Free energy of a mixed-spin Heisenberg cluster on a Möbius ladder of 4 rungs

Quantum spins a, c, e, g of size 1/2 and b, d, f, h of size 3/2 have H = ΣJ S·S′ = a·b + a·e + a·h + b·c + b·f + c·d + c·g + d·e + d·h + e·f + f·g + g·h. With ħ and Boltzmann's constant 1, bound F = −T ln Z at T = 3.

Bounds are rounded outwards (lower ones down, upper ones up), and the gaps between them come from the printed numbers.

There are 2⁴ × 4⁴ = 4096 states. With X = S(S + 1) = 3/4 and 15/4, the means mₙ of Hⁿ over them are m₁ = 0, m₂ = ΣJ²XX′/3 = (8×(3/4)×(15/4) + 2×(3/4)² + 2×(15/4)²)/3 = 69/4 and, with no triangles, m₃ = −ΣJ³XX′/6 = −(8×(3/4)×(15/4) + 2×(3/4)² + 2×(15/4)²)/6 = −69/8. Exact integer traces give the next ones as 25977/32, −34995/32, 934611/16, −16945299/128.

Adding angular momenta, b·(a + f) ≥ −9/2, e·(a + d + f) ≥ −9/4, h·(a + d + g) ≥ −21/4, c·(b + d + g) ≥ −9/4 and f·g ≥ −5/4, so H ≥ −31/2. Parallel spins give the ceiling 11.

Z/4096 is the mean over the spectrum of φ(x) = exp(−(1/3)x), whose derivatives alternate in sign. A Gauss, Radau or Lobatto rule replaces the spectrum by a few weighted nodes with the same first K moments. It fixes none, one or both of those two ends as nodes, and the others are the roots of an orthogonal polynomial. By Hermite's remainder it overestimates Z if it has a node at −31/2, and otherwise underestimates it.
K = 2: Radau gives (69/1030) φ(−31/2) + (961/1030) φ(69/62) ≈ 11.75 + 0.64, so F ≥ −32.504.
   Radau gives (484/553) φ(−69/44) + (69/553) φ(11) ≈ 1.4762 + 0.0032, so F ≤ −26.128.
K = 3: Lobatto gives 0.030834 φ(−31/2) + 0.8893 φ(−276/613) + 0.07985 φ(11) ≈ 5.406 + 1.033 + 0.002, so F ≥ −30.542.
   Gauss, from the roots of 4x² + 2x − 69, gives 0.46996 φ((−1 − √277)/4) + 0.5300 φ((−1 + √277)/4) ≈ 2.0445 + 0.1439, so F ≤ −27.302.
K = 4: Radau, from the roots of 7544x² − 12286x − 112263, gives 0.009452 φ(−31/2) + 0.57898 φ(−3.1283) + 0.4116 φ(4.757) ≈ 1.657 + 1.643 + 0.084, so F ≥ −28.611.
   Radau, from the roots of 80408x² + 279520x − 1011747, gives 0.31539 φ(−5.6883) + 0.6528 φ(2.212) + 0.03182 φ(11) ≈ 2.1005 + 0.3123 + 0.0008, so F ≤ −27.596.
K = 5: Lobatto, from the roots of x² + 1.429x − 13.50, gives 0.0046436 φ(−31/2) + 0.41724 φ(−4.458) + 0.55543 φ(3.029) + 0.022688 φ(11) ≈ 0.814 + 1.844 + 0.202 + 0.001, so F ≥ −28.107.
   Gauss, from the roots of x³ + 1.057x² − 46.53x − 9.607, gives 0.1646 φ(−7.273) + 0.6289 φ(−0.2057) + 0.2065 φ(6.422) ≈ 1.859 + 0.674 + 0.024, so F ≤ −27.769.
K = 6: Radau, from the roots of x³ − 1.9376x² − 41.654x + 34.956, gives 0.0020217 φ(−31/2) + 0.2504 φ(−5.990) + 0.6016 φ(0.8211) + 0.1460 φ(7.107) ≈ 0.354 + 1.844 + 0.458 + 0.014, so F ≥ −27.900.
   Radau, from the roots of x³ + 5.5290x² − 30.985x − 65.878, gives 0.097946 φ(−8.3048) + 0.53436 φ(−1.7520) + 0.3546 φ(4.528) + 0.01310 φ(11) ≈ 1.5604 + 0.9582 + 0.0784 + 0.0003, so F ≤ −27.816.

Twenty traces took 12 s. Gaps are relative to −T ln 4096 − F, which is 2.88 at the last row's midpoint, and K = 11 is skipped.
K | F ≥ | F ≤ | gap
6 | −27.900 | −27.816 | 2.9%
7 | −27.853 | −27.832 | 0.73%
8 | −27.8413 | −27.8369 | 0.15%
9 | −27.83865 | −27.83781 | 0.029%
10 | −27.83820 | −27.83803 | 0.0059%
12 | −27.8380822 | −27.8380781 | 0.00014%
13 | −27.83807964 | −27.83807910 | 1.9×10⁻⁵%
For the lower bound at K = 6, the bond-by-bond floor −19 gives −27.952, and the floor −13.13 from a certified diagonalization gives −27.874.

The susceptibility has χT = tr M²e^(−H/T)/Z, with M = ΣSᶻ. The same rules bound that trace, on the spectrum weighted by M², and it is divided by the opposite bound on Z. The mean of M² over all states is ΣX/3 = 6, that of M²H is (2/9)ΣJXX′ = 23/2, and higher powers of H give 481/4, 8731/16, 6211, 618529/16. With K = 12:
T | F ≥ | F ≤ | χT ≥ | χT ≤
12 | −100.540 | −100.539 | 5.099 | 5.100
6 | −51.367 | −51.366 | 4.314 | 4.315
3 | −27.839 | −27.838 | 3.078 | 3.079
3/2 | −17.746 | −17.741 | 1.67 | 1.69
3/4 | −14.62 | −14.20 | 0.42 | 1.80